A sum of squares for the Ising model in a tilted field on an infinite chain with third-neighbour bonds

Each site has a spin ½ with Pauli matrices X, Y, Z, and a string is a product of these. H is the sum of h over all shifts of the site numbers. Enclose the ground-state energy per site, e₀, for
  (a) h = −2Z₁Z₂ − 2Z₁Z₄ − 3X₁ − Z₁
  (b) h = Z₁Z₂ − 3Z₁Z₄ − 2X₁ − 2Z₁
  (c) h = −Z₁Z₂ − 4Z₁Z₄ − 5X₁ − Z₁

Bounds are rounded outwards (lower ones down, upper ones up). Unless stated otherwise, percentages come from the rounded numbers as printed.

(a) Giving each term its own lowest eigenvalue, e₀ ≥ −8. The aim is to write the energy as a constant plus squares A†A, whose means cannot be negative. H is unchanged by shifts. Average the ground state over them, and write ≃ between operators that then have equal means. In A†A, two strings with real coefficients leave a cross term only if they commute, and a relative factor i reverses that. Take
  A₁ = 6 − 2Z₁Z₄ − 2Z₃Z₄ − 3X₄ − 2Z₄
    A₁² = 57 − 24Z₁Z₄ − 24Z₃Z₄ − 36X₄ − 24Z₄ + 8Z₁Z₃ + 8Z₁ + 8Z₃ ≃ 57 − 24Z₁Z₄ − 24Z₁Z₂ − 36X₁ − 8Z₁ + 8Z₁Z₃
Let W = A₁², and compare it with the energy term by term:
operator | coefficient in W | in 12h
Z₁Z₂ | −24 | −24
Z₁Z₄ | −24 | −24
X₁ | −36 | −36
Z₁ | −8 | −12
Z₁Z₃ | 8 | 0
1 | 57 | 0
So 12h ≃ W − 57 − 4Z₁ − 8Z₁Z₃. As ⟨W⟩ ≥ 0 and no string's mean exceeds 1 in size, e₀ ≥ (−57 − 4 − 8)/12 = −23/4 = −5.75.

For an upper bound, take these blocks side by side (unnormalized, with Z = 1 on ↑), repeated every two sites:
  6|↑⟩ + |↓⟩ on site 1, with ⟨X₁⟩ = 12/37, ⟨Z₁⟩ = 35/37
  6|↑⟩ + |↓⟩ on site 2, with ⟨X₂⟩ = 12/37, ⟨Z₂⟩ = 35/37
A term's mean is the product of its parts' means in the blocks. The terms of h and of its shift by 1 give e₀ ≤ [−2·(35/37)·(35/37) − 2·(35/37)·(35/37) − 3·(12/37) − 35/37 − 2·(35/37)·(35/37) − 2·(35/37)·(35/37) − 3·(12/37) − 35/37]/2 = −7527/1369 ≤ −5.4981.

Hence −5.75 ≤ e₀ ≤ −5.4981, a gap of 4.6% of the trial energy's depth below the spectrum's mean (at 0). A ring of 12 sites gives −5.502 (uncertified).

(b) Term by term, e₀ ≥ −8. Average as before. Take
  A₁ = 5 + 3Z₁Z₂ − 3Z₁ − 5Z₂ + 3iY₂ + 2iY₅ + iZ₄Y₅
    A₁†A₁ = 82 + 60Z₁Z₂ − 60Z₁ − 68Z₂ + 18Z₁X₂ − 30X₂ + 12Y₂Y₅ + 6Y₂Z₄Y₅ + 4Z₄ ≃ 82 + 60Z₁Z₂ − 124Z₁ + 18Z₁X₂ − 30X₁ + 12Y₁Y₄ + 6Y₁Z₃Y₄
  A₂ = 9Z₁ − 9Z₄ − 3iY₁ + 2iY₄ + iZ₃Y₄
    A₂†A₂ = 176 − 162Z₁Z₄ − 54X₁ − 36X₄ − 18Z₃X₄ − 12Y₁Y₄ − 6Y₁Z₃Y₄ + 4Z₃ ≃ 176 − 162Z₁Z₄ − 90X₁ − 18Z₁X₂ − 12Y₁Y₄ − 6Y₁Z₃Y₄ + 4Z₁
Let W = A₁†A₁ + A₂†A₂:
operator | in W | in 60h
Z₁Z₂ | 60 | 60
Z₁Z₄ | −162 | −180
X₁ | −30 − 90 = −120 | −120
Z₁ | −124 + 4 = −120 | −120
Z₁X₂ | 18 − 18 = 0 | 0
Y₁Y₄ | 12 − 12 = 0 | 0
Y₁Z₃Y₄ | 6 − 6 = 0 | 0
1 | 82 + 176 = 258 | 0
So 60h ≃ W − 258 − 18Z₁Z₄. Thus e₀ ≥ (−258 − 18)/60 = −23/5 = −4.6.

For an upper bound, take these blocks side by side, repeated every two sites:
  6|↑⟩ + |↓⟩ on site 1, with ⟨X₁⟩ = 12/37, ⟨Z₁⟩ = 35/37
  6|↑⟩ + |↓⟩ on site 2, with ⟨X₂⟩ = 12/37, ⟨Z₂⟩ = 35/37
The terms of h and of its shift by 1 give e₀ ≤ [(35/37)·(35/37) − 3·(35/37)·(35/37) − 2·(12/37) − 2·(35/37) + (35/37)·(35/37) − 3·(35/37)·(35/37) − 2·(12/37) − 2·(35/37)]/2 = −5928/1369 ≤ −4.3301.

Hence −4.6 ≤ e₀ ≤ −4.3301, a gap of 6.2% of the trial energy's depth below the spectrum's mean (at 0). A ring of 12 sites gives −4.346. Of the unrounded lower bound's slack in that ring, in shares rounded to add up, the squares in turn hold 81%, 5%, and the leftover terms 14%.

(c) Term by term, e₀ ≥ −11. Average as before. Take
  A₁ = 6 − 3Z₁Z₄ − 3X₁ − 2Z₁ + iY₄Z₅
    A₁†A₁ = 59 − 36Z₁Z₄ − 36X₁ − 24Z₁ + 12Z₄ − 6Z₁X₄Z₅ ≃ 59 − 36Z₁Z₄ − 36X₁ − 12Z₁ − 6Z₁X₄Z₅
  A₂ = 2 − Z₁Z₄ − 2X₄ − iY₄Z₅
    A₂†A₂ = 10 − 4Z₁Z₄ − 8X₄ + 2Z₁X₄Z₅ − 4Z₄Z₅ ≃ 10 − 4Z₁Z₄ − 8X₁ + 2Z₁X₄Z₅ − 4Z₁Z₂
Let W = A₁†A₁ + 3A₂†A₂:
operator | in W | in 12h
Z₁Z₂ | 3·(−4) = −12 | −12
Z₁Z₄ | −36 + 3·(−4) = −48 | −48
X₁ | −36 + 3·(−8) = −60 | −60
Z₁ | −12 | −12
Z₁X₄Z₅ | −6 + 3·2 = 0 | 0
1 | 59 + 3·10 = 89 | 0
So 12h ≃ W − 89. As ⟨W⟩ ≥ 0, e₀ ≥ −89/12 ≥ −7.4167.

For an upper bound, take these blocks side by side, repeated every two sites:
  4|↑⟩ + |↓⟩ on site 1, with ⟨X₁⟩ = 8/17, ⟨Z₁⟩ = 15/17
  4|↑⟩ + |↓⟩ on site 2, with ⟨X₂⟩ = 8/17, ⟨Z₂⟩ = 15/17
The terms of h and of its shift by 1 give e₀ ≤ [−(15/17)·(15/17) − 4·(15/17)·(15/17) − 5·(8/17) − 15/17 − (15/17)·(15/17) − 4·(15/17)·(15/17) − 5·(8/17) − 15/17]/2 = −2060/289 ≤ −7.1280.

Hence −7.4167 ≤ e₀ ≤ −7.1280, a gap of 4.1% of the trial energy's depth below the spectrum's mean (at 0). A ring of 12 sites gives −7.156. The squares hold 36%, 64%.